Order of two Bloch levels at X in a tetragonal lattice with space group P4/nmm

A particle in the infinite continuum has H = −∇² + V, with

V = −0.4 C₁ + 0.2 C₂
C₁ = cos z
C₂ = sin x sin 2z + sin y sin 2z

The coordinates are the phases bᵢ·r of the cell's reciprocal basis, so ∇² = ∂x² + ∂y² + 1.5∂z², with energies in units of ħ²b₁²/2m. Reciprocal vectors G = (h, j, l) have integer entries, and |G|² = h² + j² + 1.5l².

At Bloch vector k = (1/2, 0, 0), sector A is even under (x, y, z) → (x, −y + π, z), and odd under (−x + π, y, z). Sector B is even under (−x + π, −y + π, z), and odd under (−x + π, y, z). Bound their lowest levels, E_A and E_B, and Δ = E_B − E_A.

Bounds are rounded outwards (lower ones down, upper ones up), and each term in a sum's upper bound is rounded up. Percentages, and bounds on Δ for this V, come from the printed numbers.

Term by term V ≥ −(0.4×1 + 0.2×2) = −0.8, and subdividing the cell proves V ≥ v = −0.705.

Sector A has symmetrized waves of kinetic energy 0.25, 1.25, 1.75, …, of which nine are needed.

function | kinetic energy t | mean square
f₁ = cos(x/2) − sin(x/2) | 0.25 | 1
f₂ = cos(x/2 + z) − sin(x/2 − z) | 1.75 | 1
f₃ = sin(x/2 + z) − cos(x/2 − z) | 1.75 | 1
f₄ = cos(x/2 + 2z) − sin(x/2 − 2z) | 6.25 | 1
f₅ = sin(x/2 + 2z) − cos(x/2 − 2z) | 6.25 | 1
f₆ = sin(x/2 + 2z) sin y − cos(x/2 − 2z) sin y | 7.25 | 1/2
f₇ = cos(x/2 + 2z) sin y − sin(x/2 − 2z) sin y | 7.25 | 1/2
f₈ = cos(3x/2 + 2z) + sin(3x/2 − 2z) | 8.25 | 1
f₉ = sin(3x/2 + 2z) + cos(3x/2 − 2z) | 8.25 | 1

C₁f₁ = (1/2) f₂ − (1/2) f₃
C₂f₁ = −(1/4) f₄ − (1/4) f₅ + (1/2) f₆ + (1/2) f₇ − (1/4) f₈ + (1/4) f₉
Vf₁ = −0.2 f₂ + 0.2 f₃ − 0.05 f₄ − 0.05 f₅ + 0.1 f₆ + 0.1 f₇ − 0.05 f₈ + 0.05 f₉

So f₁ has energy θ = 0.25, and squared couplings (after normalization) w₂ = 0.2² = 0.04, w₃ = 0.2² = 0.04, w₄ = 0.05² = 0.0025, w₅ = 0.05² = 0.0025, w₆ = 0.1²/2 = 0.005, w₇ = 0.1²/2 = 0.005, w₈ = 0.05² = 0.0025 and w₉ = 0.05² = 0.0025. Orthogonal to f₁, H ≥ t + v ≥ 1.25 − 0.705 = 0.545. By the Schur complement, any E below 0.545 with Σ w/(t + v − E) ≤ θ − E is a lower bound. At E = 0.156 the sum is 0.08/0.889 + 0.005/5.389 + 0.01/6.389 + 0.005/7.389 ≤ 0.0900 + 0.0010 + 0.0016 + 0.0007 = 0.0933, and θ − E = 0.094, so E_A ≥ 0.156. Temple's inequality, with variance Σw = 0.1 and the second level at least 0.545, gives 0.25 − 0.1/0.295 ≥ −0.089. V averages −0.05 in f₂, so f₁ + u f₂ has energy (0.25 − 0.4 u + 1.7 u²)/(1 + u²), and u = 0.14 gives E_A ≤ 0.223.

Sector B starts at t = 1.25, 2.75, 2.75, …, of which nine are needed.

function | t | mean square
g₁ = cos(x/2) cos y − sin(x/2) cos y | 1.25 | 1/2
g₂ = cos(x/2 + z) cos y − sin(x/2 − z) cos y | 2.75 | 1/2
g₃ = sin(x/2 + z) cos y − cos(x/2 − z) cos y | 2.75 | 1/2
g₄ = cos(x/2 + 2z) cos y − sin(x/2 − 2z) cos y | 7.25 | 1/2
g₅ = sin(x/2 + 2z) cos y − cos(x/2 − 2z) cos y | 7.25 | 1/2
g₆ = cos(3x/2 + 2z) cos y + sin(3x/2 − 2z) cos y | 9.25 | 1/2
g₇ = sin(3x/2 + 2z) cos y + cos(3x/2 − 2z) cos y | 9.25 | 1/2
g₈ = sin(x/2 + 2z) sin 2y − cos(x/2 − 2z) sin 2y | 10.25 | 1/2
g₉ = cos(x/2 + 2z) sin 2y − sin(x/2 − 2z) sin 2y | 10.25 | 1/2

C₁g₁ = (1/2) g₂ − (1/2) g₃
C₂g₁ = −(1/4) g₄ − (1/4) g₅ − (1/4) g₆ + (1/4) g₇ + (1/4) g₈ + (1/4) g₉
Vg₁ = −0.2 g₂ + 0.2 g₃ − 0.05 g₄ − 0.05 g₅ − 0.05 g₆ + 0.05 g₇ + 0.05 g₈ + 0.05 g₉

Here θ = 1.25, and w₂ = 0.2² = 0.04, w₃ = 0.2² = 0.04, w₄ = 0.05² = 0.0025, w₅ = 0.05² = 0.0025, w₆ = 0.05² = 0.0025, w₇ = 0.05² = 0.0025, w₈ = 0.05² = 0.0025 and w₉ = 0.05² = 0.0025. E must stay below 2.75 − 0.705 = 2.045. At E = 1.157 the sum is 0.08/0.888 + 0.005/5.388 + 0.005/7.388 + 0.005/8.388 ≤ 0.0901 + 0.0010 + 0.0007 + 0.0006 = 0.0924, and θ − E = 0.093, so E_B ≥ 1.157. Temple's inequality, with variance Σw = 0.095, gives 1.25 − 0.095/0.795 ≥ 1.130. V averages −0.05 in g₂, so g₁ + u g₂ has energy (1.25 − 0.4 u + 2.7 u²)/(1 + u²), and u = 0.14 gives E_B ≤ 1.223.

So far 0.934 ≤ Δ ≤ 1.067, which already puts A lower. Now let P project on a sector's n functions of least kinetic energy, listed above or not. Ritz's upper bound ignores the rest. Schur's lower bound keeps the couplings to them, but lowers V to −0.705 among them. Aronszajn's lowers W = V + 0.705 ≥ 0 to WP(PWP)⁻¹PW, and also bounds the second level, which Temple's inequality needs.

sector | n | Ritz (upper) | Schur | Aronszajn | Temple | (upper − best lower)/splitting | time
A | 1 | 0.250 | 0.156 | 0.166 | −0.089 | 8.4% | 6 ms
A | 4 | 0.1984 | 0.1948 | 0.1949 | 0.1762 | 0.35% | 6 ms
A | 10 | 0.1984 | 0.1948 | 0.1949 | 0.1767 | 0.35% | 6 ms
A | 22 | 0.19585 | 0.19514 | 0.19515 | 0.19046 | 0.070% | 8 ms
A | 51 | 0.195238 | 0.195201 | 0.195202 | 0.194735 | 0.0036% | 14 ms
A | 115 | 0.19520377 | 0.19520335 | 0.19520335 | 0.19519352 | 4.2×10⁻⁵% | 38 ms
B | 1 | 1.250 | 1.157 | 1.167 | 1.130 | 8.3% | 4 ms
B | 3 | 1.1984 | 1.1959 | 1.1959 | 1.1862 | 0.25% | 4 ms
B | 7 | 1.1984 | 1.1958 | 1.1959 | 1.1875 | 0.25% | 5 ms
B | 17 | 1.1974 | 1.1960 | 1.1960 | 1.1906 | 0.14% | 6 ms
B | 39 | 1.196141 | 1.196125 | 1.196126 | 1.195987 | 0.0015% | 9 ms

Hence 1.00092223 ≤ Δ ≤ 1.00093765, and A is lower. Among all the levels at this k (uncertified), E_A is shared by bands 1 and 2 and E_B is shared by bands 5 and 6.

First-order perturbation theory gives Δ = 1. Second order gives 0.25 − 0.08/1.5 − 0.005/6 − 0.01/7 − 0.005/8 ≈ 0.19378 for A, which is provably too low, by about 0.14% of |Δ|. For B it gives 1.25 − 0.08/1.5 − 0.005/6 − 0.005/8 − 0.005/9 ≈ 1.19465, which is provably too low, by about 0.15% of |Δ|.

With λV in place of V, the two unrounded second-order sums predict Δ ≈ 1 + 0.000873 λ².

λ | predicted | certified Δ
−1 | 1.00 | [1.00, 1.01]
0.25 | 1.00 | [1.00, 1.01]
0.5 | 1.00 | [1.00, 1.01]
1 | 1.00 | [1.00, 1.01]
2 | 1.00 | [1.00, 1.01]
4 | 1.01 | [1.02, 1.03]